Zero-range trimers of two identical ³⁹K bosons and one ⁴¹K atom

Two identical ³⁹K bosons and one ⁴¹K atom are at rest in the continuum, with orbital angular momentum L = 0. Units are such that ħ²/2m = 1 and 39/41. The ³⁹K–⁴¹K pairs alone have zero-range s-wave forces, which act only while the third particle's wave number q is below Λ = 1. The scattering length is a = −30, −200, −1000, ∞, 1000, 100 or 40. Enclose the trimers' energies E = −B.

Bounds and ranges are rounded outwards (lower ends down, upper ends up), with λ rounded up. Percentage excesses come from the printed bounds.

Counting levels. Below the dimer threshold, the number of levels under −B equals the number of eigenvalues above 1 of the Skorniakov–Ter-Martirosian kernel K(q, q′) on 0 < q < Λ (Birman–Schwinger). With k = ħ²/2m, a pair ij and its spectator l have kinetic energy κp² + νq², where κ = kᵢ + kⱼ and ν = kₗ + kᵢkⱼ/κ, and d(q) is the pair's inverse scattering amplitude. Passing a particle k from a pair κ to a pair κ′ contributes w/(π sin φ) times the Legendre function Q₀(z) = artanh(1/z), where sin φ = k/√(κκ′) and w counts the exchanges:
³⁹K–⁴¹K has κ = 80/41 and ν = 119/80, so d(q) = √(0.7623q² + (41/80)B) − 1/a;
w = 1 and sin φ ≈ 0.4875 give K ≈ 0.6529 Q₀[((80/41)q² + (80/41)q′² + B)/((78/41)qq′)]/√(d(q) d(q′)).
These decimals are rounded, and everything is calculated from the unrounded κ, ν and sin φ.

Scale invariance. At B = 1/a = 0 and without the cut-off, K multiplies q^(is − 1/2) by 2w sinh(φs)/[s sin 2φ cosh(πs/2)]. At s = 0 and φ ≈ 0.50922 this becomes 2wφ/sin 2φ, which is at most λ = 1.197. It falls to 1 at s₀ ∈ [0.40066, 0.40067], so when every a is infinite there is an Efimov tower, with energy ratios tending to exp(2π/s₀) ≈ 6.5×10⁶. Since Q₀ is positive and falls as B grows, Schur's test rules out levels below −B if d(q) ≥ λq√(ν/κ) for all q < Λ. Take a = ∞. The worst q is Λ, so B ≤ κ(λΛ√(ν/κ) + 1/a)² − νΛ² ≤ 0.644.

Sharper tests. A trace of K² or K⁴ below 1 also excludes levels. For two-sided bounds, K is interpolated at n Gauss points on each of about 13 panels (more at shallower depths). Analyticity bounds the error in the Hilbert–Schmidt norm by a δ ∝ 3⁻ⁿ, and no eigenvalue moves by more. For the lowest level:
test | B ≥ | B ≤ | its excess over the best lower bound | time
Schur's test | – | 0.644 | 9.7×10⁶% | <0.01 s
tr K² < 1 | – | 0.000348 | 5161% | 0.05 s
tr K⁴ < 1 | – | 2.45×10⁻⁵ | 270% | 0.08 s
n = 7, δ ≈ 0.17 | – | 0.00246 | 37093% | 0.05 s
n = 10, δ ≈ 0.0064 | 4.4×10⁻⁶ | 1.4×10⁻⁵ | 112% | 0.2 s
n = 14, δ ≈ 7.9×10⁻⁵ | 6.583×10⁻⁶ | 6.646×10⁻⁶ | 0.48% | 0.2 s
n = 19, δ ≈ 3.2×10⁻⁷ | 6.61422×10⁻⁶ | 6.61465×10⁻⁶ | 0.0065% | 0.3 s
At that level K's largest eigenvalues in size are about 1.000, 0.638, 0.360, 0.196 and 0.106; all but the 1 are slack in the traces. As the depth below threshold shrinks, the three highest eigenvalues rise (uncertified; the trace runs over all, unrounded):
depth | first | second | third | tr K²
0.0007 | 0.8455 | 0.3877 | 0.1587 | 0.8955
7×10⁻⁵ | 0.9374 | 0.5230 | 0.2578 | 1.239
7×10⁻⁶ | 0.9988 | 0.6355 | 0.3577 | 1.583
7×10⁻⁷ | 1.041 | 0.7267 | 0.4516 | 1.927
7×10⁻⁸ | 1.072 | 0.8000 | 0.5365 | 2.271
7×10⁻¹⁰ | 1.111 | 0.9067 | 0.6772 | 2.959
7×10⁻¹² | 1.135 | 0.9776 | 0.7835 | 3.647

The spectrum, with n = 19 (14 for the last column) and up to five levels. Depths are measured from the threshold.
a | threshold B | depths of the levels | any other is shallower than
−30 | 0 | none found | 1×10⁻¹¹
−200 | 0 | none found | 1×10⁻¹¹
−1000 | 0 | none found | 1×10⁻¹¹
∞ | 0 | [6.614×10⁻⁶, 6.615×10⁻⁶] | 1×10⁻¹¹
1000 | 1.951×10⁻⁶ | [2.614×10⁻⁵, 2.615×10⁻⁵] | 2×10⁻¹⁰
100 | 0.0001951 | [0.0003745, 0.0003747] | 2×10⁻⁸
40 | 0.001220 | [0.001310, 0.001311] | 1×10⁻⁷